Bound states of a waveguide junction with three leads

· · · A · · ·
· B C D E F →
· G H I J K ·
· L M N O P →
← Q · · R · ·

The lettered columns are 1, 3, 2, 3 and 1 wide, and the rows, from the top, 2, 1, 1, 2 and 2 high. Each arrow continues its row or column to infinity. With hard walls, bound the eigenvalues λₙ of −∇² below the continuum.

Bounds are rounded outwards (lower ones down, upper ones up). Gaps and binding energies come from the printed numbers.

The leads are 1 and 2 wide, so the continuum's edge is π²/4 = 2.467401. Hersch's method gives each shared border its own number p, and adds p∫ψ² over that border to the energy on one side and −p∫ψ² on the other, which changes nothing in total. Each piece then separates into intervals with these Robin coefficients at their ends (∞ at walls), and λ₁ is at least the lowest piece's level. The table gives each interval's two coefficients and its ground state, with rounded constants and coordinates measured within the piece, and adds up the exact levels, each rounded down.

piece | x ends: ground state | y ends: ground state | level ≥
A | (∞, ∞): sin(πx/2) | (−1.38, ∞): sinh(1.37(2−y)) | 2.467 − 1.873 = 0.594
B | (∞, −0.82): sin(0.722x) | (−0.98, ∞): sin(0.244(1−y)) | 0.520 + 0.059 = 0.579
C | (0.82, −0.58): sinh(0.573x + 0.87) | (−0.68, ∞): sin(0.949(1−y)) | −0.329 + 0.900 = 0.571
D | (0.58, 0.33): cos(0.620x − 0.75) | (−0.48, 1.38): sin(0.427(1−y) + 0.30) | 0.384 + 0.182 = 0.566
E | (−0.33, 0.7): sinh(0.282(3−x) + 0.43) | (−0.77, ∞): sin(0.812(1−y)) | −0.080 + 0.659 = 0.579
F | (−0.7, 3.05): sin(0.347(1−x) + 0.11) | (−0.84, ∞): sin(0.682(1−y)) | 0.120 + 0.464 = 0.584
G | (∞, −1.05): sinh(0.389x) | (0.01, 0.98): cos(0.861y − 0.012) | −0.152 + 0.741 = 0.589
H | (1.05, −0.3): sinh(0.194x + 0.19) | (0.05, 0.68): cos(0.781y − 0.064) | −0.038 + 0.609 = 0.571
I | (0.3, 0.04): cos(0.384x − 0.66) | (0.01, 0.48): cos(0.651y − 0.015) | 0.147 + 0.423 = 0.570
J | (−0.04, 0.7): sin(0.335(3−x) + 0.45) | (−0.12, 0.77): cos(0.675y + 0.18) | 0.112 + 0.455 = 0.567
K | (−0.7, ∞): sin(0.921(1−x)) | (−0.61, 0.84): sinh(0.512(1−y) + 0.71) | 0.847 − 0.263 = 0.584
L | (∞, −0.94): sin(0.422x) | (2, −0.01): sin(0.626y + 0.30) | 0.177 + 0.391 = 0.568
M | (0.94, −0.24): sin(0.0674x + 0.072) | (∞, −0.05): sin(0.752y) | 0.004 + 0.565 = 0.569
N | (0.24, −0.21): sinh(0.186x + 1.0) | (∞, −0.01): sin(0.779y) | −0.035 + 0.606 = 0.571
O | (0.21, 0.84): sin(0.485(3−x) + 0.52) | (0.81, 0.12): cos(0.578y − 0.95) | 0.235 + 0.333 = 0.568
P | (−0.84, 1.38): sinh(0.726(1−x) + 0.58) | (∞, 0.61): sin(1.05y) | −0.528 + 1.099 = 0.571
Q | (1.38, ∞): sin(2.14(1−x)) | (∞, −2): sinh(2.00y) | 4.592 − 3.995 = 0.597
R | (∞, ∞): sin(πx/3) | (∞, −0.81): sinh(0.726y) | 1.096 − 0.527 = 0.569

The leads at P and Q, with p = −1.38, have π²/4 − 1.38² ≥ 0.563 and the lead at F, with p = −3.05, has π² − 3.05² ≥ 0.567. So λ₁ ≥ 0.563.

Cutting off a lead 1.5 widths down with a Robin wall of coefficient κ leaves a tail that costs at least its threshold minus κ². So λₙ is at least the smaller of that and the cut region's n-th level, which finite elements bound by Lehmann–Goerisch. The same functions, with tails that decay at the rate κ, give upper bounds. Binding is the edge minus the upper bound.

n | widest lead's κ | lower | upper | binding/edge | gap/binding
1 | 1.363 | 0.608842 | 0.608847 | 75.3% | 0.00027%
2 | 1.251 | 0.900344 | 0.900348 | 63.5% | 0.00026%
3 | 1.054 | 1.35601 | 1.35603 | 45.0% | 0.0018%
4 | 0.806 | 1.81747 | 1.81751 | 26.3% | 0.0062%
5 | 0.6473 | 2.04824 | 2.04828 | 17.0% | 0.0095%
6 | 0.3835 | 2.32014 | 2.32022 | 5.97% | 0.054%

Neumann cuts at the arrows' tails (Robin ones in narrower leads) leave level 7 at or above 2.664, so exactly six levels lie below the edge. The maps give the trial probabilities in percent (uncertified), with the sign of ψ, or ± where both signs matter.

n = 1, with under 1% in the leads:
 ·  · <1  ·  ·
<1  2  5  3 <1
<1  6 14 15  1
<1  7 16 28  1
<1  ·  ·  2  ·

n = 2, with under 1% in the leads:
  ·   ·  <1   ·   ·
 <1  +5  +2  −2  <1
 +1 +20  +4  −9  −1
 +1 +23  +4 −23  −2
 <1   ·   ·  −3   ·

n = 3, with 1% in the leads:
  ·   ·  −1   ·   ·
 <1  +3  −7  ±1  <1
 +2 +15 −13  ±5  +1
 +3 +19  −9 ±14  +3
 <1   ·   ·  +3   ·

n = 4, with under 1% in the leads:
  ·   ·  <1   ·   ·
 <1  <1  −1  −9  −1
 <1  <1  ±1 −21  −3
 <1  ±1  +4 ±26  −2
 <1   ·   · +31   ·

n = 5, with 4% in the leads (rounding makes the sum 98%):
  ·   ·  <1   ·   ·
 −1  ±3  ±2  ±2  <1
 −2 ±12  ±6 ±11  +2
 −3 ±14  ±6 ±19 +10
 <1   ·   ·  +1   ·

n = 6, with under 1% in the leads:
  ·   · +10   ·   ·
 <1  +4 +24  ±2  <1
 +1  +4  +6  ±1  <1
 <1 −14 −21  ±5  <1
 <1   ·   ·  +8   ·